Conditions for an energy difference from 2-RDM bounds: two C–O σ bonds and two lone pairs of dimethoxymethane with its C3–O4 bond stretched to 2.70 Å

Dimethoxymethane (C₃H₈O₂, SMILES COCOC, with its heavy atoms numbered from the left), with its C3–O4 bond stretched from 1.38 to 2.70 Å. Bond lengths in Å: O4–C5 1.42. We keep 8 electrons in 6 localized RHF/6-31G* orbitals, and freeze the other 34. Filled in the mean field: 1 = σ(O4–C5), 2 = sp(O4), 3 = p(O4), 4 = σ(C3–O4). Empty: 5 = σ*(C3–O4), 6 = σ*(O4–C5).

H = Σ h_pq E_pq + ½ Σ (pq|rs)(E_pq E_rs − δ_qr E_ps), where E_pq = a_p†a_q + b_p†b_q, and a and b annihilate up and down electrons. Our bounds are for this finite model, defined by these rounded integrals, with h_pq = h_qp, (pq|rs) = (qp|rs) = (rs|pq) and all others zero. Repulsion integrals under 12 were replaced by their mean field. All energies are in millihartree.
h11 = −4936, h22 = −5184, h33 = −4762, h44 = −3784, h55 = −2746, h66 = −3490, h12 = −406, h14 = −122, h15 = −91, h16 = −937, h24 = −99, h25 = 42, h26 = −13, h45 = 1261, h46 = −33, h56 = −33
(11|11) = 821, (11|22) = 561, (11|33) = 638, (11|44) = 477, (11|55) = 342, (11|66) = 690, (22|22) = 870, (22|33) = 727, (22|44) = 536, (22|55) = 390, (22|66) = 512, (33|33) = 766, (33|44) = 516, (33|55) = 373, (33|66) = 551, (44|44) = 495, (44|55) = 423, (44|66) = 418, (55|55) = 480, (55|66) = 307, (66|66) = 653
(12|12) = 25, (13|13) = 56, (14|14) = 35, (15|15) = 17, (16|16) = 179, (23|23) = 121, (24|24) = 71, (25|25) = 42, (26|26) = 41, (34|34) = 25, (35|35) = 13, (36|36) = 26, (45|45) = 178, (46|46) = 16
(11|12) = 46, (11|14) = 17, (11|15) = 18, (11|16) = 97, (11|26) = 62, (11|45) = −190, (11|46) = 17, (22|15) = 23, (22|16) = 172, (22|24) = −16, (22|26) = −60, (22|45) = −225, (22|56) = 23, (33|12) = 39, (33|14) = 15, (33|15) = 14, (33|16) = 173, (33|45) = −212, (33|56) = 13, (44|12) = 21, (44|14) = 21, (44|16) = 111, (44|24) = 27, (44|25) = −21, (44|45) = −102, (55|16) = 73, (55|24) = 17, (55|25) = −17, (55|45) = 33, (66|12) = 22, (66|15) = 16, (66|16) = 32, (66|26) = 49, (66|45) = −157, (66|46) = 13
(12|16) = 29, (12|26) = 25, (12|45) = −17, (13|23) = 48, (13|36) = 30, (14|15) = −22, (14|24) = 26, (14|25) = −20, (14|46) = 17, (14|56) = −15, (15|24) = −20, (15|25) = 15, (15|46) = −13, (15|56) = 12, (16|26) = −12, (16|45) = −71, (23|36) = 23, (24|25) = −54, (34|35) = −18

Let Δ be the energy of the lowest doublet with 7 electrons less that of the lowest singlet with 8, which is an ionization energy within these orbitals. The difference of two lower bounds only estimates Δ. A rigorous window takes each lower bound against the other state's upper bound, so its width is the sum of the two gaps. Which conditions narrow it? The variational 2-RDM (two-electron reduced density matrix) lower bound, or bootstrap, is a semidefinite program. Its unknowns are the one- and two-body moments (expectation values), and it minimizes ⟨H⟩ under conditions that the true state meets. The moments that it finds, the minimizer, need not be those of any state. They can be taken real, and averaged over spin rotations and the changes of orbitals' signs that leave H unchanged. For an open shell, averaging over rotations makes the program smaller but the bound weaker. We start with the sum rules ⟨N⟩ = 8, ⟨E_pq N⟩ = 8⟨E_pq⟩ and ⟨S²⟩ = 0 for the singlet, or ⟨N⟩ = 7, ⟨E_pq N⟩ = 7⟨E_pq⟩ and ⟨S²⟩ = ¾ for the doublet, and with ⟨O†O⟩ ≥ 0 for every O that removes two electrons (the P condition), adds two (Q) or moves one (G). At each step we try further conditions, going on to larger ones, up to a limit, if none gains much. We shortlist them by their results, and from that list keep for both states the cheapest that narrows the window at least three quarters as much as the best. Where a cost differs between the states we give the larger.

For orbital 1, say, α1 = a1†a1, β1 = b1†b1, α1′ = 1 − α1, n1 = E11, m1 = 2 − n1, q1 = n1 − 1, S1 is its spin, and z1, s1 and d1 project on zero, single and double occupation. Numbers are computed in floating point unless they are called proved. Proved bounds are rounded outwards. Unproved energies and gains can be off by 1 in their last digit, as we round them so that they add up. Working uses the printed numbers, an expectation value given without working uses the unrounded moments, and a 0 may be a small number rounded.

The upper bounds come from trial states. Their main configurations are given as the number of electrons in each orbital, with their weights rounded down.
With 8 electrons, the lowest singlet eigenvector is at −21321.837, with 222200 82.8%, 222020 12.3%, 222110 2.9%, 022202 0.67%, 122111 0.36%, 212120 0.15%.
With 7 electrons, the lowest doublet eigenvector is at −20960.748, with 221200 79.6%, 221110 17.7%, 121201 1.1%, 021202 0.42%, 121210 0.20%, 021112 0.16%.
They put Δ at 361.089.

Step 1. P, Q and G leave gaps of 2.816 and 4.003. So the difference of the two lower bounds has an error of −1.187, and the window on Δ has width 6.819.

We look at the singlet. We show a few of the moments, rounded, in units of 10⁻⁴. We mostly pick ones that differ a lot from the trial state's, or that a test below depends on.
moment | meaning | trial state | minimizer
d6 | σ*(O4–C5) doubly occupied | 98 | 119
m1n5 | holes in σ(O4–C5) times electrons in σ*(C3–O4) | 106 | 180
m4n6 | holes in σ(C3–O4) times electrons in σ*(O4–C5) | 115 | 189
n5n6 | electrons in σ*(C3–O4) times electrons in σ*(O4–C5) | 107 | 206
S1·S6 | spin correlation of σ(O4–C5) and σ*(O4–C5) | −16 | −18
E61² | a pair from σ(O4–C5) to σ*(O4–C5) | −1787 | −1883
E61E54 | electrons from σ(O4–C5) to σ*(O4–C5) and from σ(C3–O4) to σ*(C3–O4) | 868 | 1039
Against the trial state, the minimizer changes the terms of H that move no electrons by +3.73. Among the others, it saves most on moving two electrons from σ(O4–C5) and σ(C3–O4) to σ*(C3–O4) and σ*(O4–C5) (−2.80), then a pair from σ(O4–C5) to σ*(O4–C5) (−1.72).

To find the numbered tests, we scan thousands of simple inequalities at the minimizer, and pick a few that it breaks, favouring short ones with a large estimated gain.

(1) The spin of σ*(O4–C5) can't pair fully with σ(O4–C5) and σ*(C3–O4) at once. They have spin j ≤ 1, and its product with a spin ½ is at least −(j + 1)/2. So S6·(S1 + S5) ≥ −s6.
⟨s6 + S1·S6 + S5·S6⟩ = 29 + (−18) + (−19) = −8, which is impossible. The trial state gives 4.6.

We look at the doublet.
moment | meaning | trial state | minimizer
d6 | σ*(O4–C5) doubly occupied | 69 | 90
q3 | excess electrons in p(O4) | 0 | 191
s3 | p(O4) singly occupied | 10000 | 9808
E54² | a pair from σ(C3–O4) to σ*(C3–O4) | 614 | 357
E31E63 | electrons from σ(O4–C5) to p(O4) and from p(O4) to σ*(O4–C5) | −1099 | −1418
Against the trial state, the minimizer changes the terms of H that move no electrons by −1.02. Among the others, it saves most on moving a pair from σ(C3–O4) to σ*(C3–O4) (−4.58), then a pair from σ(O4–C5) to σ*(O4–C5) (−2.57), then two electrons from σ(O4–C5) and σ(C3–O4) to σ*(C3–O4) and σ*(O4–C5) (−1.51).

Erdahl's T1 condition is ⟨O†O + OO†⟩ ≥ 0 for any sum O of products of three annihilators. The three-body terms cancel.
(2) This tests the amplitude for moving an electron from σ(O4–C5) to σ*(O4–C5) with the T1 operators u = a1b3a6, v = a1b1a3 and w = a3a6b6, writing (u,v) for ⟨u†v + vu†⟩.
(u,u) = ⟨α1β3α6 + α1′β3′α6′⟩ = ⟨α1′ − α1′β3 − α1′α6 + β3α6⟩ = 156 − 79 − 141 + 73 = 9
(v,v) = ⟨α1β1α3 + α1′β1′α3′⟩ = ⟨α3 + α1′β1′ − α1′α3 − β1′α3⟩ = 5095 + 88 − 110 − 79 = 4994
(w,w) = ⟨α3α6β6 + α3′α6′β6′⟩ = ⟨1 − α3 − α6 − β6 + α3α6 + α3β6 + α6β6⟩ = 10000 − 5095 − 153 − 153 + 103 + 73 + 90 = 4865
(u,v) = ⟨a6†b3†b1a3⟩ = −266
(u,w) = ⟨−a3†b6†b3a1⟩ = 266
(v,w) = ⟨a6†b6†b1a1⟩ = −832
For O = 20u + v − w, (O,O) = 400(9) + 4994 + 4865 + 40(−266) − 40(266) − 2(−832) = −6157, which is impossible. The trial state gives 7965.

(3) W = 3 S1·S6 − 5 S3·S6 vanishes unless σ*(O4–C5) has an unpaired electron. If only orbital 1 has one too, W ≥ −9/4, and if only 3 has, W ≥ −5/4. If both have, W is −½ in the quartet and −3 or 4 in the doublets. So W ≥ −3 s6.
⟨3 s6 + 3 S1·S6 − 5 S3·S6⟩ = 3(124) + 3(−80) − 5(45) = −93, which is impossible. The trial state gives 98. Mixing in 93/191 ≈ 49% of the trial state would repair it, so alone it can close at most that much of the gap.

T2 is like T1, but for products of a creator followed by two annihilators. Braces limit O to some orbitals. Three sets in braces give the orbitals for each of O's three factors. Doublet or quartet limits O to that spin. We can ask that a few orbitals have a positive reduced density matrix, with only the electron numbers and spins that the other orbitals can complete. Its higher moments are new unknowns, shared with any other condition on those orbitals.
A condition's cost is its number of Lagrange multipliers: one for an equation or inequality, and r(r + 1)/2 for each spin block with r rows, which makes 2034 for P, Q and G. Its gain is the rise in the bound when we add it and solve again.
To search for good orbitals for a type of condition, we estimate the gains of many choices for one state, solve with up to three of the most promising, and list the best for that state. Other candidates may just take the orbitals of a numbered test. In all we solve with 15 conditions, and list 9.
condition | cost | singlet's gain | doublet's gain | error | width
(3) alone | 1 | 0.000 | 0.087 | −1.100 | 6.732
(2) with any coefficients | 6 | 0.000 | 0.228 | −0.959 | 6.591
density matrix of {1,2} | 15 | 0.000 | 0.000 | −1.187 | 6.819
T1 on {1,3,6} | 37 | 0.000 | 0.286 | −0.901 | 6.533
T2 on {1,6}†{3}{1,6} | 46 | 0.000 | 0.381 | −0.806 | 6.438
(1) for every choice of orbitals | 60 | 0.073 | 0.000 | −1.260 | 6.746
density matrix of {1,3,6} | 104 | 0.073 | 0.678 | −0.582 | 6.068
T1 on {3}{1,2,5}{1,4,6} | 189 | 0.000 | 1.123 | −0.064 | 5.696
quartet T1 | 210 | 0.000 | 0.164 | −1.023 | 6.655
We keep T1 on {3}{1,2,5}{1,4,6}, and the gaps become 2.816 and 2.880.

Step 2. The doublet has the larger gap.
moment | meaning | trial state | minimizer
q3 | excess electrons in p(O4) | 0 | 344
s3 | p(O4) singly occupied | 10000 | 9655
m1n6 | holes in σ(O4–C5) times electrons in σ*(O4–C5) | 387 | 435
q3n6 | excess electrons in p(O4) times electrons in σ*(O4–C5) | 0 | 114
E54² | a pair from σ(C3–O4) to σ*(C3–O4) | 614 | 455

The negative eigenvalues of the whole T1 matrix, over spin orbitals, add up to −266 in those units, with most weight on products of the orbitals 146 (20%), 136 (13%), 156 (11%) and 256 (10%). Those of T2 add up to −1235, led by 6†16 (10%), 3†16 (9%), 6†36 (8%) and 1†16 (7%).

(4) X = m1 + q3 − n6 takes integer values, so X² ≥ X.
⟨X⟩ = ⟨m1 + q3 − n6⟩ = 300 + 344 − 293 = 351
⟨X²⟩ = ⟨1 + m1 + n6 + 2 z1 − s3 + 2 d6 + 2 m1q3 − 2 m1n6 − 2 q3n6⟩ = 10000 + 300 + 293 + 2(79) − 9655 + 2(88) + 2(82) − 2(435) − 2(114) = 338
⟨½X(X − 1)⟩ = ½(338) − ½(351) = −6.5, which is impossible. The trial state gives 28.7. So alone it can close at most 6.5/35.2 ≈ 18% of the gap.

(5) X = α1′ + β3 − α6 takes integer values, so X(X − 1) ≥ 0.
⟨½X(X − 1)⟩ = ⟨α6 + α1′β3 − α1′α6 − β3α6⟩ = 147 + 81 − 135 − 98 = −5, which is impossible. The trial state gives 12.1.

We solve with 14 conditions, and list 7.
condition | cost | singlet's gain | doublet's gain | error | width
(4) alone | 1 | 0.000 | 0.014 | −0.050 | 5.682
density matrix of {1,2} | 15 | 0.000 | 0.000 | −0.064 | 5.696
T2 on {1,6}†{3}{1,6} | 46 | 0.000 | 0.388 | +0.324 | 5.308
density matrix of {1,5,6} | 104 | 0.654 | 0.023 | −0.695 | 5.019
density matrix of {1,3,6} | 104 | 0.073 | 0.627 | +0.490 | 4.996
T1 on {1,4,5,6} | 220 | 0.898 | 0.355 | −0.607 | 4.443
quartet T2 on {1,2,5,6}†{1,5,6}{3,5,6} | 300 | 0.310 | 0.652 | +0.278 | 4.734
We keep T1 on {1,4,5,6}, and the gaps become 1.918 and 2.525. The window is narrower, but the two errors cancel less well than before.

Step 3. The doublet has the larger gap.
moment | meaning | trial state | minimizer
q3 | excess electrons in p(O4) | 0 | 261
s3 | p(O4) singly occupied | 10000 | 9738
m1n6 | holes in σ(O4–C5) times electrons in σ*(O4–C5) | 387 | 415
E21² | a pair from σ(O4–C5) to sp(O4) | 22 | 38
E54² | a pair from σ(C3–O4) to σ*(C3–O4) | 614 | 465

(6) This tests the amplitude for moving an electron from σ(O4–C5) to sp(O4) with the T1 operators u = a1b1a6, v = a1a2b6 and w = a2b2a6.
(u,u) = ⟨α1β1α6 + α1′β1′α6′⟩ = ⟨α6 + α1′β1′ − α1′α6 − β1′α6⟩ = 147 + 68 − 131 − 77 = 7
(v,v) = ⟨α1α2β6 + α1′α2′β6′⟩ = ⟨β6 + α1′α2′ − α1′β6 − α2′β6⟩ = 147 + 5 − 77 − 13 = 62
(w,w) = ⟨α2β2α6 + α2′β2′α6′⟩ = ⟨α6 + α2′β2′ − α2′α6 − β2′α6⟩ = 147 + 8 − 19 − 13 = 123
(u,v) = ⟨−a2†b6†b1a6⟩ = 20
(u,w) = ⟨a2†b2†b1a1⟩ = 19
(v,w) = ⟨a6†b2†b6a1⟩ = −20
For O = 5u − 2v − w, (O,O) = 25(7) + 4(62) + 123 − 20(20) − 10(19) + 4(−20) = −124, which is impossible. The trial state gives 89.

T2′ extends T2 by letting each of its two squares add its own single annihilators, on any of the same orbitals, to O.
We solve with 25 conditions, and list 11. From a long list like this one we also drop some at random, but never the best of all for that state.
condition | cost | singlet's gain | doublet's gain | error | width
(6) with any coefficients | 6 | 0.000 | 0.021 | −0.586 | 4.422
density matrix of {1,5,6} | 104 | 0.403 | 0.000 | −1.010 | 4.040
density matrix of {1,3,6} | 104 | 0.160 | 0.332 | −0.435 | 3.951
density matrix of {1,2,6} | 104 | 0.079 | 0.060 | −0.626 | 4.304
T2 on {1,5,6}†{3}{1,5,6} | 216 | 0.002 | 0.291 | −0.318 | 4.150
density matrices of {1,2,3}, {1,3,6} and {1,4,6} | 312 | 0.355 | 0.447 | −0.515 | 3.641
quartet T2 on {1,2,4,5,6}†{1,3,6}{2,3,6} | 465 | 0.101 | 0.354 | −0.354 | 3.988
T1 on {1,2,4,5,6} | 875 | 0.536 | 0.758 | −0.385 | 3.149
density matrices of {1,3,5,6} and {1,4,5,6} | 1692 | 1.320 | 1.163 | −0.764 | 1.960
T2′ on {2,3,4,6}†{1,6}{1,2,3} | 1695 | 0.070 | 0.446 | −0.231 | 3.927
quartet T2 on {1,2,3,4,5,6}†{1,3,5,6}{2,3,5,6} | 1830 | 0.618 | 0.641 | −0.584 | 3.184
We keep the density matrices of {1,3,5,6} and {1,4,5,6}, and the gaps become 0.598 and 1.362. The window is narrower, but the two errors cancel less well than before.

Step 4. The doublet has the larger gap.
moment | meaning | trial state | minimizer
q3 | excess electrons in p(O4) | 0 | 122
s3 | p(O4) singly occupied | 10000 | 9876
q3m4 | excess electrons in p(O4) times holes in σ(C3–O4) | 0 | 116
E54² | a pair from σ(C3–O4) to σ*(C3–O4) | 614 | 485
E61E54 | electrons from σ(O4–C5) to σ*(O4–C5) and from σ(C3–O4) to σ*(C3–O4) | 214 | 290

We solve with 12 conditions, and list 5.
condition | cost | singlet's gain | doublet's gain | error | width
T1 on {1,2,4,6} | 220 | 0.000 | 0.397 | −0.367 | 1.563
quartet T2 on {1,2,5,6}†{1,4,5,6}{2,4,5,6} | 820 | 0.336 | 0.113 | −0.987 | 1.511
density matrix of {1,2,4,6} | 846 | 0.456 | 0.774 | −0.446 | 0.730
T2 on {1,2,4,5,6}†{3}{1,2,4,6} | 1030 | 0.033 | 0.253 | −0.544 | 1.674
T1 on {4,5}{2,3,5,6}{1,2,4,5,6} | 1171 | 0.088 | 0.259 | −0.593 | 1.613
We keep the density matrix of {1,2,4,6}, and the gaps become 0.142 and 0.588.

For comparison, P, Q and G would leave 0.937 and 1.135 with all of T1 at a cost of 2695, or 0.057 and 0.150 with all of T2′ at a cost of 30201.

For the member of the multiplet with Sz = S, which S₊ annihilates, instead of the average over rotations, P, Q and G alone would cost 5772 and leave an energy gap of 1.071 for the doublet.

For the conditions that we kept, the Lagrange multipliers write H as a constant plus terms with nonnegative expectation values (a sum-of-squares certificate, too long to print). Rounding them and the trial states, checking in exact arithmetic and rounding the result outwards proves −21321.980 ≤ E(singlet) ≤ −21321.837 and −20961.337 ≤ E(doublet) ≤ −20960.748.
So 360.500 ≤ Δ ≤ 361.232.